16 s and d bosons between the U(5), O(6) and SU(3) limits: the lowest L = 8 level

In the interacting boson model of a nucleus, 16 bosons occupy one s and five d states. With n_d the number of d bosons, d̃_m = (−1)^m d_(−m) and T_k = [d† × d̃] coupled to rank k,
H = 12 n_d − Q·Q − n_d², Q = d†s + s†d̃ − 0.2 (√7/2) T₂,
in units of the quadrupole strength. Bound E, the lowest energy with angular momentum L = 8.

After allowing for any numerical error, bounds are rounded outwards (lower ones down, upper ones up), and gaps come from the printed numbers. In the pair matrices, diagonal elements are rounded down, and the others away from zero.

Q = 0.8 Q′ + 0.2 Q″ mixes generators of O(6) and SU(3), so Q·Q = 0.8 Q′·Q′ + 0.2 Q″·Q″ − 0.28 T₂·T₂. In the labels σ of O(6) and τ of O(5), Q′·Q′ = σ(σ + 4) − τ(τ + 3), while Q″·Q″ = C/2 − 3L(L + 1)/8 with the SU(3) Casimir C = λ² + μ² + λμ + 3λ + 3μ, and T₂·T₂ = [4n_d(n_d + 5) − 4τ(τ + 3) + L(L + 1)]/14. So at L = 8, H = f − 0.8 σ(σ + 4) − 0.1 C, with f = 12.4 n_d − 0.92 n_d² + 0.72 τ(τ + 3) + 6.84, and E is at least the sum of the parts' minima. This L allows τ = 4, 5, 6, 7, 8, … with n_d = τ, τ + 2, …, and f is least at n_d = 16, τ = 4. With σ ≤ 16 and C ≤ 32·35 (at λ = 32, μ = 0), E ≥ −10.12 − 256 − 112 ≥ −378.12. The first two parts both conserve τ, and together are tridiagonal in n_d, since σ(σ + 4) = 16·20 − P†P with P = d̃·d̃ − s². At τ = 4 the diagonal is (−88.52, −94.92, −95.88, −91.4, −81.48, −66.12, −45.32) and the off-diagonal −0.8·(√3432, √5400, √5712, √4560, √2520, √552), with no eigenvalue below −192.44. Next, τ = 5 has none below −184.58, τ = 6 none below −175.73 and τ = 7 none below −166.02, nor do the remaining τ. So E ≥ −192.44 − 112 ≥ −304.44.

H is also a sum over 120 pairs, once one-body terms are shared among 15 partners. On the pair states (s², d²) of spin 0, (sd, d²) of spin 2 and d² of spin 4, the pair Hamiltonian, rounded so that its lowest eigenvalues can only fall, is [−0.6667, −4.4722; −4.4722, −0.816], [−1.6714, 0.7484; 0.7484, −0.646] and −0.716, with lowest eigenvalues ≥ −5.2142, −2.0659 and −0.716. So E ≥ 120·(−5.2142) ≥ −625.71. Fixing ⟨L·L⟩ = 72 gives −417.37. That optimum is no state, since its unrounded moments give ⟨|d†s − s†d̃|²⟩ ≈ −286 and ⟨T₃·T₃⟩ ≈ −50.

Squares of one-body operators can't be negative, so they can be subtracted from H first, as can any multiple of L·L − 72, which vanishes in this sector. The best choice, rounded, is O₁†·O₁ + 0.56 T₃·T₃ + 0.197 (L·L − 72), with O₁ = −0.46 d†s + 0.59 s†d̃ + 0.07 (√7/2) T₂. The pair matrices become [−0.6896, −3.2584; −3.2584, 2.9073], [−2.3383, 0.7314; 0.7314, −0.5479] and −2.6004, with lowest eigenvalues ≥ −2.613, −2.5991 and −2.6004. So E ≥ 120·(−2.613) ≥ −313.56. Unrounded, the bound is −312.44. Reoptimized, it falls to −347.99 without the squares of rank 2 and −315.88 without T₃·T₃, while any other one kind can be left out to these digits.

The lowest L = 8 states of the three symmetry limits, and diagonalization (602 states), give upper bounds. The relaxations' moments are uncertified.
source | bound on E | ⟨n_d⟩ | ⟨n_d²⟩ | ⟨Q·Q⟩
U(5) vibrator | ≤ −128.51 | 4.00 | 16.00 | 160.52
O(6) γ-soft rotor | ≤ −265.05 | 7.88 | 65.74 | 293.90
SU(3) rotor | ≤ −283.10 | 10.71 | 118.09 | 293.53
diagonalization | ≤ −293.05 | 9.18 | 88.27 | 314.90
with squares (40 ms) | ≥ −312.44 | 8.70 | 85.95 | 330.88
pairs and L·L (20 ms) | ≥ −417.37 | 8.66 | 138.60 | 382.72
So −304.44 ≤ E ≤ −293.05, with the lower bound from the tridiagonal matrices. Relative to the quadrupole energy 314.90, the gaps are 27% for the separate Casimirs, 3.6% for the tridiagonal bound, 39% for pairs with ⟨L·L⟩ fixed and 6.2% with squares. Those last two fix only the mean of L·L, and mixing 3/44 of the true L = 32 level into the L = 0 one meets that at the energy (3/44)·(−85.92) + (41/44)·(−316.66) ≈ −300.93, which no positivity condition could exclude.

Two lower bounds and the upper bound, for even L up to 8:
L | tridiagonal | with squares | E ≤
0 | −330.80 | −326.44 | −316.66
2 | −327.33 | −325.29 | −314.54
4 | −321.73 | −322.59 | −309.74
6 | −314.07 | −318.32 | −302.49
8 | −304.44 | −312.44 | −293.05
E(2) − E(0) lies between −8.63 and 11.90, so these bounds don't order the two.